Ground-state bootstrap of a triangle of double wells with a tail

On the whole of ℝ⁴, with ħ = 1, H = ½(p_x² + p_y² + p_z² + p_w²) + V and
  V = −0.5(x² + y² + z² + w²) + (x⁴ + y⁴ + z⁴ + w⁴) + 0.25(xy + xz + yz + zw) − 0.25x².
Bound the ground energy E₀ on both sides.

Bounds, including derived ones, are rounded outwards (lower ones down, upper ones up). Widths and growth factors come from the printed numbers.

Expanded, V = x⁴ + y⁴ + z⁴ + w⁴ − 0.75x² + 0.25xy + 0.25xz − 0.5y² + 0.25yz − 0.5z² + 0.25zw − 0.5w². The ground state is invariant under (x, y, z, w) → (−x, −y, −z, −w). The partial derivatives of V are
  V_x = 4x³ − 1.5x + 0.25y + 0.25z
  V_y = 4y³ + 0.25x − y + 0.25z
  V_z = 4z³ + 0.25x + 0.25y − z + 0.25w
  V_w = 4w³ + 0.25z − w
Stationarity, ⟨[H, O]⟩ = 0, gives
  O = xp_x: ⟨p_x²⟩ = 4⟨x⁴⟩ − 1.5⟨x²⟩ + 0.25⟨xy⟩ + 0.25⟨xz⟩
  O = yp_y: ⟨p_y²⟩ = 4⟨y⁴⟩ + 0.25⟨xy⟩ − ⟨y²⟩ + 0.25⟨yz⟩
  O = zp_z: ⟨p_z²⟩ = 4⟨z⁴⟩ + 0.25⟨xz⟩ + 0.25⟨yz⟩ − ⟨z²⟩ + 0.25⟨zw⟩
  O = wp_w: ⟨p_w²⟩ = 4⟨w⁴⟩ + 0.25⟨zw⟩ − ⟨w²⟩
  O = xp_y − yp_x: −4⟨x³y⟩ + 4⟨xy³⟩ + 0.25⟨x²⟩ + 0.5⟨xy⟩ + 0.25⟨xz⟩ − 0.25⟨y²⟩ − 0.25⟨yz⟩ = 0
  O = xp_z − zp_x: −4⟨x³z⟩ + 4⟨xz³⟩ + 0.25⟨x²⟩ + 0.25⟨xy⟩ + 0.5⟨xz⟩ + 0.25⟨xw⟩ − 0.25⟨yz⟩ − 0.25⟨z²⟩ = 0
So E₀ = ⟨ε⟩, with ε = 3x⁴ + 3y⁴ + 3z⁴ + 3w⁴ − 1.5x² + 0.5xy + 0.5xz − y² + 0.5yz − z² + 0.5zw − w².

Every state has ⟨O†O⟩ ≥ 0, and the ground state also has ⟨O†[H, O]⟩ ≥ 0, as O cannot lower its energy. For O = ∂_x + W, with a polynomial W, these are ⟨P⟩ ≥ 0 and ⟨N⟩ ≥ 0, where
  P = xV_x + W² − W_x, N = ½V_xx − 2WV_x + 0.5|∇W|², and likewise in the other variables.

From below:
  O = ∂_x + 0.9x + 0.1y + 0.1z: P₁ = 4x⁴ − 0.69x² + 0.43xy + 0.43xz + 0.01y² + 0.02yz + 0.01z² − 0.9
  O = ∂_y + 0.1x + y + 0.1z: P₂ = 4y⁴ + 0.01x² + 0.45xy + 0.02xz + 0.45yz + 0.01z² − 1
  O = ∂_z + 0.1x + 0.1y + z + 0.1w: P₃ = 4z⁴ + 0.01x² + 0.02xy + 0.45xz + 0.02xw + 0.01y² + 0.45yz + 0.02yw + 0.45zw + 0.01w² − 1
  O = ∂_w + 0.1z + w: P₄ = 4w⁴ + 0.01z² + 0.45zw − 1
  ε − 0.5P₁ − 0.5P₂ − 0.5P₃ − 0.5P₄ = x⁴ + y⁴ + z⁴ + w⁴ − 1.165x² + 0.05xy + 0.05xz − 0.01xw − 1.01y² + 0.04yz − 0.01yw − 1.015z² + 0.05zw − 1.005w² + 1.95
This is 0.75 plus a sum of squares, whose exact Gram matrix has size 11.
Hence E₀ ≥ 0.75.

From above:
  O = ∂_x + 2.9x: N₅ = −23.2x⁴ + 14.7x² − 1.45xy − 1.45xz + 3.455
  O = ∂_y + 2.8y: N₆ = −22.4y⁴ − 1.4xy + 11.6y² − 1.4yz + 3.42
  O = ∂_z + 2.8z: N₇ = −22.4z⁴ − 1.4xz − 1.4yz + 11.6z² − 1.4zw + 3.42
  O = ∂_w + 2.8w: N₈ = −22.4w⁴ − 1.4zw + 11.6w² + 3.42
  −ε − 0.15N₅ − 0.17N₆ − 0.17N₇ − 0.16N₈ = 0.48x⁴ + 0.808y⁴ + 0.808z⁴ + 0.584w⁴ − 0.705x² − 0.0445xy − 0.0445xz − 0.972y² − 0.024yz − 0.972z² − 0.038zw − 0.856w² − 2.22825
This is −3.54 plus a sum of squares, whose exact Gram matrix has size 9.
Hence E₀ ≤ 3.54.

Give weight 1 to x, y, z and w and weight 2 to each momentum. Both conditions, for all O up to a total weight, and stationarity, for products of two such O, form a semidefinite program in the moments. Its least and greatest ⟨H⟩ bound E₀, and its duals are checked exactly. The width between the bounds is relative to the zero-point energy, E₀ − min V ≈ 2.47.

constraints | free moments | lower | upper | width | seconds
⟨V⟩ with position moments only | 45 | −0.5017 | none | — | 0.05
weight 2, without ⟨O†[H, O]⟩ ≥ 0 | 39 | 0.83 | none | — | 0.07
weight 2 (19 operators) | 39 | 0.83 | 3.35 | 1.0 | 0.1
weight 3 (55 operators) | 143 | 1.947 | 2.16 | 0.086 | 3

Trial states give E₀ ≤ 1.975 (Hartree product) and E₀ ≤ 1.966 (20 oscillator states a variable).

With constraints left out at weight 3, each bound's distance from the opposite end of the best interval, [1.947, 1.966], grows by the factor in brackets:

restriction | lower | upper
no O above weight 2 mixes variables | 1.946 (×1.1) | 2.17 (×1.0)
⟨O†[H, O]⟩ ≥ 0 only to weight 2, stationarity kept | 0.83 (×60) | 3.35 (×6.6)
⟨O†O⟩ only to weight 2 | 0.83 (×60) | 3.35 (×6.6)
no O of weight 3 acts on x | 1.63 (×18) | 2.44 (×2.3)
no O of weight 3 acts on z | 1.68 (×15) | 2.46 (×2.4)

The same constraints bound other means. The further columns are uncertified.

mean of | certified at weight 3 | a loose optimum at weight 2, without ⟨O†[H, O]⟩ ≥ 0 | Hartree product state
x² | [0.324, 0.379] | 0.58 | 0.35
y² | [0.307, 0.344] | 0.51 | 0.33
z² | [0.307, 0.347] | 0.52 | 0.33
w² | [0.306, 0.342] | 0.51 | 0.33
xy | [−0.049, 0.010] | −0.064 | 0 within 10⁻⁴
zw | [−0.043, 0.005] | −0.065 | 0 within 10⁻⁴
yw | [−0.022, 0.026] | 0.0094 | 0 within 10⁻⁴
x⁴ | [0.316, 0.355] | 0.34 | 0.32
p_x² | [0.748, 0.840] | 0.44 | 0.75

The covariance of x and y is in [−0.049, 0.010], which leaves its sign open. The variance of z is at least 0.307, so the dipole sum rule makes its polarizability at least 4 × 0.307² ≥ 0.376. The harmonic approximation min V + ½Σω, with min V ≈ −0.502 and ω ≈ 1.44, 1.62, 1.77, 2.07, gives 2.948, which is provably too high.